Two qubits, and one mode with anisotropic coupling

With Pauli matrices X, Y, Z and an untruncated oscillator a, in units of a's quantum,
H = 0.5(Z₁ + Z₂) + a†a + [(0.6(X₁ + X₂) − 0.3i(Y₁ + Y₂))a† + h.c.].
Bound the ground energy E from below, by sums of squares and by constraints on the ground state's moments.

Bounds are rounded outwards (lower ones down, upper ones up). Gaps and percentages come from the printed numbers, unless stated otherwise.

H is real and commutes with Z₁Z₂(−1)^(a†a) and the relabelling (2 → 1, 1 → 2). A Ritz state with up to 12 quanta gives E ≤ −1.627515, which is S ≈ 0.628 below the uncoupled level at −1.000. Dropping the square A†A with A = 0.6(X₁ + X₂) − 0.3i(Y₁ + Y₂) + a leaves −0.9 + 0.14(Z₁ + Z₂) − 0.72X₁X₂ − 0.18Y₁Y₂, so E ≥ −1.8000, a gap of 0.27 S.

Any other squares A†A may be dropped too, if what remains acts on the qubits alone. Letting A combine a, a† and qubit operators of the same symmetry gives −1.6866, closing 66% of that gap. Further terms in A, the best pair first, with the runners-up in brackets:
Z₁Z₂a and Z₁Z₂a†: −1.6411, 92% closed (in their place, the pair with Y₁Y₂a would reach about −1.6477 and that with X₁X₂a −1.6810).

Allowing every A that is linear in the oscillator is the same as minimizing ⟨H⟩ over moments of degree 2 with all ⟨A†A⟩ ≥ 0, and gives −1.6411. An eigenstate also has ⟨[H, O]⟩ = 0, which that optimum violates. Of the most violated cases, these four gain most, with shares from unrounded bounds:
[H, X₁a] = −0.6 − 0.3Z₁ − 0.6X₁X₂ + 0.3iX₁Y₂ − X₁a + iY₁a + 0.6(Z₁a² − Z₁a†a) has the mean 0.043. Imposed alone, it closes 9.9% of what is left.
[H, X₁Z₂a] = −0.6Z₂ + 0.3(X₁X₂ − Z₁Z₂) − 0.6iX₁Y₂ − X₁Z₂a + iY₁Z₂a − 0.6(X₁X₂a² − X₁X₂a†a − Z₁Z₂a² + Z₁Z₂a†a) − 1.2i(X₁Y₂a² + X₁Y₂a†a) has the mean −0.016. Imposed alone, it closes 1.4% of what is left.
[H, iY₁Z₂a] = −0.3Z₂ + 0.3iY₁X₂ + 0.6(Y₁Y₂ − Z₁Z₂) + X₁Z₂a − iY₁Z₂a − 0.6i(Y₁X₂a² − Y₁X₂a†a) + 1.2(Y₁Y₂a² + Y₁Y₂a†a − Z₁Z₂a² − Z₁Z₂a†a) has the mean 0.043. Imposed alone, it closes under 1% of what is left.
[H, iY₁a] = −0.3 − 0.6Z₁ − 0.6iY₁X₂ − 0.3Y₁Y₂ + X₁a − iY₁a − 1.2(Z₁a² + Z₁a†a) has the mean −0.016. Imposed alone, it closes under 1% of what is left.
A ground state has ⟨O†[H, O]⟩ ≥ 0 as well, since O cannot lower its energy. One case limits the fourth moment:
O = a²: ⟨1.2(X₁a†²a + X₂a†²a) − 0.6i(Y₁a†²a + Y₂a†²a) + 2a†²a²⟩ ≤ 0.

In the table O runs over the products whose commutator fits the degree, and ⟨Oᵢ†[H, Oⱼ]⟩ is a positive matrix.
constraints | moments | lower bound | gap/S | time
degree 2: squares | 19 | −1.6411 | 0.022 | 10 ms
and [H, O] | 19 | −1.6392 | 0.019 | 10 ms
and O†[H, O] | 19 | −1.6392 | 0.019 | 30 ms
degree 4: squares alone | 44 | −1.6411 | 0.022 | 30 ms
and O†[H, O] for O = a² | 44 | −1.6291 | 0.0025 | 30 ms
and [H, O] | 44 | −1.62788 | 5.8e-4 | 30 ms
and O†[H, O] | 44 | −1.627538* | 3.7e-5 | 80 ms
*Proved, but the solver was too inaccurate to tell whether these constraints give more.
Squares of degree 4 alone gain nothing, as their quartic terms cannot cancel. The solver's residuals are bounded with the ground state's ‖aᵏψ‖ ≤ 1.8ᵏ, which follows from taking those powers for O. Maximizing ⟨H⟩ under the last row's constraints gives E ≤ −1.6228 with no trial state.

With ⟨H⟩ held below the Ritz bound, the sixth row encloses these moments of the equal mixture of ground states:
moment | first row's optimum (uncertified) | proved
⟨Z₁⟩ | −0.310 | [−0.326, −0.324]
⟨X₁a⟩ | −1.047 | [−1.040, −1.036]
⟨iY₁a⟩ | −0.079 | [−0.049, −0.046]
⟨a²⟩ | 1.210 | [1.215, 1.219]
⟨a†a⟩ | 1.277 | [1.242, 1.248]